Two-dimensional H in an anisotropic trap, odd in x: a short moment bootstrap, with its complete proof

An electron moves in the xz plane at distance r from a charge 1 fixed at the origin, and at distance ρ from the z axis. A harmonic trap centred on the origin has frequency 0.4 along z and 1 across. E is the lowest level that is odd in x. In atomic units
  H = −∇²/2 + V, with V = −1/r + ρ²/2 + 2z²/25.
A large variational calculation gives a computed E, which guides the searches but is not used in the proofs. The task is to bound E from both sides without a basis set, by a proof that can be checked by hand.

The configurations are 0 ≤ ρ ≤ r, and V = −1/r + 2r²/25 + 21ρ²/50. The lowest state is unique and has no nodes beyond those that its symmetry forces, so it is χ times a function of r and ρ², where χ = x. As ∇²χ = 0, ∇²(χf) = χΔf, where Δf = ∇²f + 2∇χ·∇f/χ. Then, off the axis,
  |∇r|² = 1, |∇ρ|² = 1, ∇r·∇ρ = ρ/r, Δr = 3/r, Δρ = 2/ρ.

Let ψ be the lowest state, ⟨X⟩ the mean of X with weight |ψ|², and g = ∇ ln(ψ/χ). For any function f, ⟨f(H − E)⟩ = 0, which after integrating by parts reads
  ⟨f|g|²/2 + f(V − E) − Δf/4⟩ = 0.
For any vector field Y, integrating by parts gives
  ⟨Y·g + div Y/2⟩ = 0,
where div includes the weight |χ|², so that div(h∇v) = ∇h·∇v + hΔv. Here Y and ∇f must stay bounded near the charges, have no jumps, and grow at most like a power, so that no boundary term is left. The bootstrap keeps a few of these identities, forgets that they come from a wave function, and allows any probability distribution of the configuration and of g that satisfies them. The bound is the lowest energy of any allowed distribution. An identity that this distribution already satisfies can't improve it alone. One that it violates may not either, if other distributions tie with it. To prove a bound, add the identities with multipliers, so that f and Y become sums, and κ multiplies the virial theorem, ⟨|g|²/2 − V′/2⟩ = 0, where V′ is the derivative of V with respect to a dilation, which multiplies each term by its degree in length. Completing the square in g gives
  ⟨f(V − E) − κV′/2 − Δf/4 + div Y/2 − |Y|²/(2(f + κ))⟩ ≤ 0, provided that f ≥ 0 and f + κ ≥ 0.
So if the function in these brackets is nowhere negative with E₀ in place of E, then (E − E₀)⟨f⟩ ≥ 0, and E ≥ E₀. “Proved” means that this was verified rigorously for all configurations by Bernstein subdivision. Proved bounds are rounded outwards. Limits are for ε → 0⁺, and a vanishing probability can still add to a mean that is large there. The distributions are rounded, so they meet even the kept identities only to within about 3% of their terms.

Each round scans a list of 11 simple identities for single additions, taking each f with its matching Y. It also looks for groups, by adding all the identities up to some degree and, if they gain, dropping the least useful in turn. It sets aside additions that gain too little, are numerically doubtful, or would bring more than 6 new identities or 9 in all. Of the rest it keeps the one with the largest estimate of ln(old gap/new gap)/(n + 1), even if another has a better bound. Here n is the number of identities added, and the gap is to the computed E. Any other additions shown are picked afterwards, and only if their bounds are worse and don't nearly tie. The tests on the distributions also come afterwards, and play no part in the choice.

Start with (1) and (2):
  (1) f = 1: ⟨|g|²⟩/2 − ⟨1/r⟩ + 2⟨r²⟩/25 + 21⟨ρ²⟩/50 − E = 0.
  (2) Y = ∇r: ⟨∇r·g⟩ + 3⟨1/r⟩/2 = 0.
With f = 1 and Y = ∇r, E ≥ 0.01 is proved.
The allowed distribution with the lowest energy is about this one (computed), which no wave function has:
  probability 1 at r = 1.48, ρ = 0 (along the axis), with g = −∇r

Round 1. Some of the candidate identities, tested on this distribution with E = 0.01:
  (3) Y = ρ∇ρ: ⟨ρ∇ρ·g⟩ + 3/2 = 0.
    Here the left side is 0 + 1.50 ≈ 1.50.
  (4) Y = r∇r: ⟨r∇r·g⟩ + 2 = 0.
    Here the left side is −1.48 + 2.00 ≈ 0.52.
  (5) f = r: ⟨r|g|²⟩/2 − 3⟨1/r⟩/4 − 1 + 2⟨r³⟩/25 + 21⟨rρ²⟩/50 − E⟨r⟩ = 0.
    Here the left side is 0.74 − 0.51 − 1.00 + 0.26 + 0 − 0.01 ≈ −0.52.
  (6) The virial theorem, from ⟨[H, G]⟩ = 0 for the generator G of dilations: ⟨|g|²⟩/2 − ⟨1/r⟩/2 − 2⟨r²⟩/25 − 21⟨ρ²⟩/50 = 0.
    Here the left side is 0.500 − 0.338 − 0.175 + 0 ≈ −0.013.
Adding identities to those kept so far would give (computed):
  (3) and (4): E ≥ 0.77
  (4) and (5): E ≥ 0.14
  (6): no gain (meaning under about 1% of what is left to gain)
  (4): E ≥ 0.14
  (3): E ≥ 0.62
Keep (3) and (4). With f = 1 and Y = (0.667 + 0.3r)∇r + 0.45ρ∇ρ, E ≥ 0.766 is proved.
The allowed distribution with the lowest energy is about this one (computed), which no wave function has:
  probability 0.88 at r = 1.13, ρ = 1.13 (perpendicular to the axis), with g = −1.01∇r − 0.509∇ρ
  probability 0.12 at r = 2.8, ρ = 0 (along the axis), with g = −1.51∇r
  probability 0.18ε at r = ε, ρ = 0 (at the origin, along the axis), with g = −0.667∇r

Round 2. Some of the candidate identities, tested on this distribution with E = 0.766:
  (7) f = ρ²: ⟨ρ²|g|²⟩/2 − 3/2 − ⟨ρ²/r⟩ + 2⟨r²ρ²⟩/25 + 21⟨ρ⁴⟩/50 − E⟨ρ²⟩ = 0.
    Here the left side is 1.30 − 1.50 − 0.99 + 0.11 + 0.60 − 0.86 ≈ −1.34.
  (8) Y = ρ²∇r: ⟨ρ²∇r·g⟩ + 5⟨ρ²/r⟩/2 = 0.
    Here the left side is −1.71 + 2.49 ≈ 0.78.
  (5) as above.
    Here the left side is 1.53 − 0.75 − 1.00 + 0.31 + 0.53 − 1.02 ≈ −0.40.
  (6) as above.
    Here the left side is 1.15 − 0.50 − 0.17 − 0.47 ≈ 0.01.
Adding identities to those kept so far would give (computed):
  (7) and (8): E ≥ 0.810
  (5): no gain
  (6): no gain
Keep (7) and (8). Leaving one of them out would give, for example (computed):
  (7) alone: no gain
With none left out, the optimum is near f = 1 + 0.0114ρ² and Y = (0.667 + 0.227r + 0.0947ρ²)∇r + 0.467ρ∇ρ.
The search goes on, and adds identities in two more rounds. A short proof is then sought for each round in turn, from the last back, and this is the latest round that gives one. The best bound proved along the way, by Bernstein subdivision, is E ≥ 0.8298, with f = 1 + 0.007r² + 0.0195ρ² and Y = (0.6667 + 0.2883r + 0.015r² + 0.062ρ²)∇r + (0.3706ρ + 0.07rρ)∇ρ.

No short proof is found for E₀ = 0.807, so settle for E₀ = 0.8. Try larger and larger scales for the multipliers, rounding them to whole numbers one at a time and optimizing the rest again. The shortest proof found has f = 60 + ρ² and Y = (40 + 14r + 6ρ²)∇r + 28ρ∇ρ. Then
  Δf = 6
  div Y = 120/r + 140 + 30ρ²/r
  |Y|² = (40 + 14r + 6ρ²)² + 56ρ²(40 + 14r + 6ρ²)/r + 784ρ²
  U = f(V − E₀) − Δf/4 + div Y/2 = 20.5 + 14ρ²/r + 4.8r² + 24.4ρ² + 0.08r²ρ² + 0.42ρ⁴
No term of f is negative, so it remains to show that 2fU ≥ |Y|². Multiply by D = 25r, which is positive:
  2DU = 1025r + 700ρ² + 240r³ + 1220rρ² + 4r³ρ² + 21rρ⁴
  D|Y|² = 40000r + 28000r² + 56000ρ² + 4900r³ + 51200rρ² + 4200r²ρ² + 8400ρ⁴ + 900rρ⁴
  N = D(2fU − |Y|²) = 21500r − 28000r² − 14000ρ² + 9500r³ + 23025rρ² − 4200r²ρ² − 7700ρ⁴ + 480r³ρ² + 1580rρ⁴ + 4r³ρ⁴ + 21rρ⁶
Put r = ρ + v, with ρ ≥ 0 and v ≥ 0. Then
  N = 21500ρ + 21500v − 42000ρ² − 56000ρv − 28000v² + 32525ρ³ + 51525ρ²v + 28500ρv² + 9500v³ − 11900ρ⁴ − 8400ρ³v − 4200ρ²v² + 2060ρ⁵ + 3020ρ⁴v + 1440ρ³v² + 480ρ²v³ + 25ρ⁷ + 33ρ⁶v + 12ρ⁵v² + 4ρ⁴v³
Rounding each coefficient down gives N ≥ Q, where
  Q = 21500ρ + 21500v − 42000ρ² − 56000ρv − 28000v² + 32500ρ³ + 51500ρ²v + 28500ρv² + 9500v³ − 11900ρ⁴ − 8400ρ³v − 4200ρ²v² + 2060ρ⁵ + 3020ρ⁴v + 1440ρ³v² + 480ρ²v³ + 25ρ⁷ + 33ρ⁶v + 12ρ⁵v² + 4ρ⁴v³
    = 20(19ρ + 15v)(6 − 7ρ − 4v + 2ρ²)² + 900v(3 − 2v)² + 10(3 − 2ρ − 2v)²(84ρ + 25v) + 105ρ³(3 − 2ρ)² + 260ρ + 350v + 520ρv + 200v² + 455ρ³ + 600ρ²v + 260ρv² + 100v³ + 6080ρ³v + 600ρ²v² + 120ρ⁵ + 1820ρ⁴v + 1440ρ³v² + 480ρ²v³ + 25ρ⁷ + 33ρ⁶v + 12ρ⁵v² + 4ρ⁴v³
In the final forms, every term is a product of squares and of factors that are nonnegative in the allowed ranges, so N ≥ 0 everywhere, and E ≥ 0.8.

For an upper bound, try ψ = χP exp(−S), with S = αr and P a polynomial. With the parameters optimized (computed), a constant polynomial gives 0.9846. Add up to three more terms, one at a time, for as long as each closes at least 5% of the gap to the computed E and leaves the working short.
For the first of them, eight candidates are tried. The best, and a few of those that do clearly worse, would give:
  r²: 0.8732
  r² − ρ²: 0.9705
  rρ²: 0.9277
  r: 0.8890
Keep r².
The other seven are tried for the next term, and are listed in the same way:
  ρ⁴: 0.8486
  rρ²: 0.8394
  ρ²: 0.8610
  r⁴: 0.8709
Keep rρ².
The other six are tried for the next term, and are listed in the same way:
  r³: 0.8393
  r: 0.8379
  ρ⁴: 0.8394
Keep r.

Take S = 12r/5 and P = 7 + 18r² − 6rρ² + 5r. By the variational principle E ≤ ⟨WP² + |∇P|²/2⟩/⟨P²⟩, where ⟨X⟩ is now the mean of X with weight |χ|² exp(−2S). Here
  W = V + ΔS/2 − |∇S|²/2 = 13/(5r) − 72/25 + 2r²/25 + 21ρ²/50
  P² = 49 + 70r + 277r² + 180r³ − 84rρ² + 324r⁴ − 60r²ρ² − 216r³ρ² + 36r²ρ⁴
  |∇P|²/2 = 25/2 + 180r + 648r² − 90ρ² − 648rρ² + 72r²ρ² + 90ρ⁴
Averaged over directions with weight |χ|², ρ² → 3r²/4, ρ⁴ → 5r⁴/8 and ρ⁶ → 35r⁶/64. The radial integral has the weight r³, with r from 0 to ∞. Every integrand is then a polynomial times an exponential, and ∫rⁿ exp(−kr) = n!/kⁿ⁺¹.
With the exact means, ⟨P²⟩ ≈ 600.24 and ⟨WP² + |∇P|²/2⟩ ≈ 503.04, which proves E ≤ 0.8381.

Together, 0.8 ≤ E ≤ 0.8381, a window of 0.0381.